Effective mass along ∇x from the ground state's density, in a hexagonal lattice with space group P6̄m2

In the infinite continuum, H = −∇² + (∇²√ρ)/√ρ has ground state √ρ, where

ρ = 1 − 0.3 C₁ + 0.25 C₂
C₁ = cos z
C₂ = [sin x − sin y − sin(x − y)] cos z

The coordinates are the phases of the reciprocal basis vectors, in which ∇² = ∂x² + ∂x∂y + ∂y² + 0.5∂z². For small k along ∇x the lowest band is φ|k|². Bound φ = m/m*, which is also a mean-field condensate's superfluid fraction at this density.

Bounds are rounded outwards (lower ones down, upper ones up). Percentages come from the printed numbers.

For periodic u, the state √ρ exp(iκ(x + u)) has energy κ²J, where J = ⟨ρ|∇(x + u)|²⟩ is a mean over the cell. The best u is exact to order κ², so φ = min J. Subdividing the cell proves 0.05 ≤ ρ ≤ 1.95, so φ ≥ 0.05. By Cauchy–Schwarz, any conserved current also gives a lower bound. A uniform one gives φ ≥ 1/⟨1/ρ⟩ ≥ 0.85. At fixed x, ρ averages to 1, so no u(x) improves on φ ≤ 1.

Any u has a residual r = ∇·ρ∇(x + u), and correcting it would lower J by exactly ⟨r (−∇·ρ∇)⁻¹ r⟩. Replacing ρ there by its extremes puts the minimum between J − R/0.05 and J − R/1.95, where R = ⟨r (−∇²)⁻¹ r⟩. These 16 waves are needed, with −∇²f = tf:

wave | t | mean square
f₁ = cos x cos z | 1.5 | 1/4
f₂ = cos y cos z + cos(x − y) cos z | 1.5 | 1/2
f₃ = cos x | 1 | 1/2
f₄ = sin x | 1 | 1/2
f₅ = cos y + cos(x − y) | 1 | 1
f₆ = sin y + sin(x − y) | 1 | 1
f₇ = sin(2x − y) + sin(x + y) | 3 | 1
f₈ = cos x cos 2z | 3 | 1/4
f₉ = sin x cos 2z | 3 | 1/4
f₁₀ = cos y cos 2z + cos(x − y) cos 2z | 3 | 1/2
f₁₁ = sin y cos 2z + sin(x − y) cos 2z | 3 | 1/2
f₁₂ = sin 2x | 4 | 1/2
f₁₃ = sin 2y + sin(2x − 2y) | 4 | 1
f₁₄ = sin(2x − y) cos 2z + sin(x + y) cos 2z | 5 | 1/2
f₁₅ = sin 2x cos 2z | 6 | 1/4
f₁₆ = sin 2y cos 2z + sin(2x − 2y) cos 2z | 6 | 1/2

∇x·∇C₁ = 0 and ∇x·∇C₂ = f₁ − 0.5 f₂. So u = 0 has r = 0.25 f₁ − 0.125 f₂ and R = 0.25²×(1/4)/1.5 + 0.125²×(1/2)/1.5 ≈ 0.01563, giving 0.687 ≤ φ ≤ 0.992, which gains nothing from below. Next vary u in f₁ and f₂.

−∇·(C₁∇f₁) = (1/2) f₃ + f₈
−∇·(C₂∇f₁) = (1/8) f₆ − (3/8) f₇ + (3/8) f₁₁ + (1/2) f₁₂ − (5/8) f₁₄ + (3/4) f₁₅
−∇·(C₁∇f₂) = (1/2) f₅ + f₁₀
−∇·(C₂∇f₂) = −(1/4) f₄ + (1/8) f₆ + (3/8) f₇ − (3/4) f₉ + (3/8) f₁₁ − (1/2) f₁₃ + (5/8) f₁₄ − (3/4) f₁₆

With coefficients c₁ and c₂, J = 1 − 0.125 c₁ + 0.125 c₂ + 0.375 c₁² + 0.75 c₂². Near its minimum, u = 0.17 f₁ − 0.08 f₂ has J ≈ 0.9844 and
r = −0.005 f₁ − 0.005 f₂ + 0.0255 f₃ − 0.005 f₄ − 0.012 f₅ − 0.0028125 f₆ + 0.0234375 f₇ + 0.051 f₈ − 0.015 f₉ − 0.024 f₁₀ − 0.0084375 f₁₁ − 0.02125 f₁₂ − 0.01 f₁₃ + 0.0390625 f₁₄ − 0.031875 f₁₅ − 0.015 f₁₆.
Then R ≈ 0.001324 (its largest parts being 25% from f₃, 16% from f₈ and 14% from f₇), so 0.957 ≤ φ ≤ 0.984. The best u has the symmetry of ∇x·∇ρ, and all such waves up to a cutoff give:

symmetrized waves in u | J ≤ | φ ≥ | φ ≤ | width/(1 − φ) | time
9 with t ≤ 1.5 | 0.984 | 0.966 | 0.984 | 103% | 2 ms
24 with t ≤ 4 | 0.9832 | 0.9761 | 0.9830 | 40% | 3 ms
55 with t ≤ 7.5 | 0.98266 | 0.98172 | 0.98264 | 5.3% | 2 ms
125 with t ≤ 14 | 0.98258 | 0.98238 | 0.98258 | 1.1% | 4 ms
284 with t ≤ 25.5 | 0.982559 | 0.982534 | 0.982558 | 0.14% | 8 ms
631 with t ≤ 45.5 | 0.9825552 | 0.9825524 | 0.9825551 | 0.015% | 24 ms

So 1.0177546 ≤ m*/m ≤ 1.0177575. Second order in ρ − 1 gives 1 − 0.01563, which is provably too high, by about 10% of 1 − φ. Along ∇z, φ lies in [0.9336, 0.9337], so that direction is heavier.

Changing the modulation gives:

ρ | second order | certified φ
1 − 0.15 C₁ + 0.125 C₂ | 0.9961 | [0.9960, 0.9961]
1 + 0.25 C₂ | 0.9844 | [0.9837, 0.9838]
1 − 0.3 C₁ | 1 | 1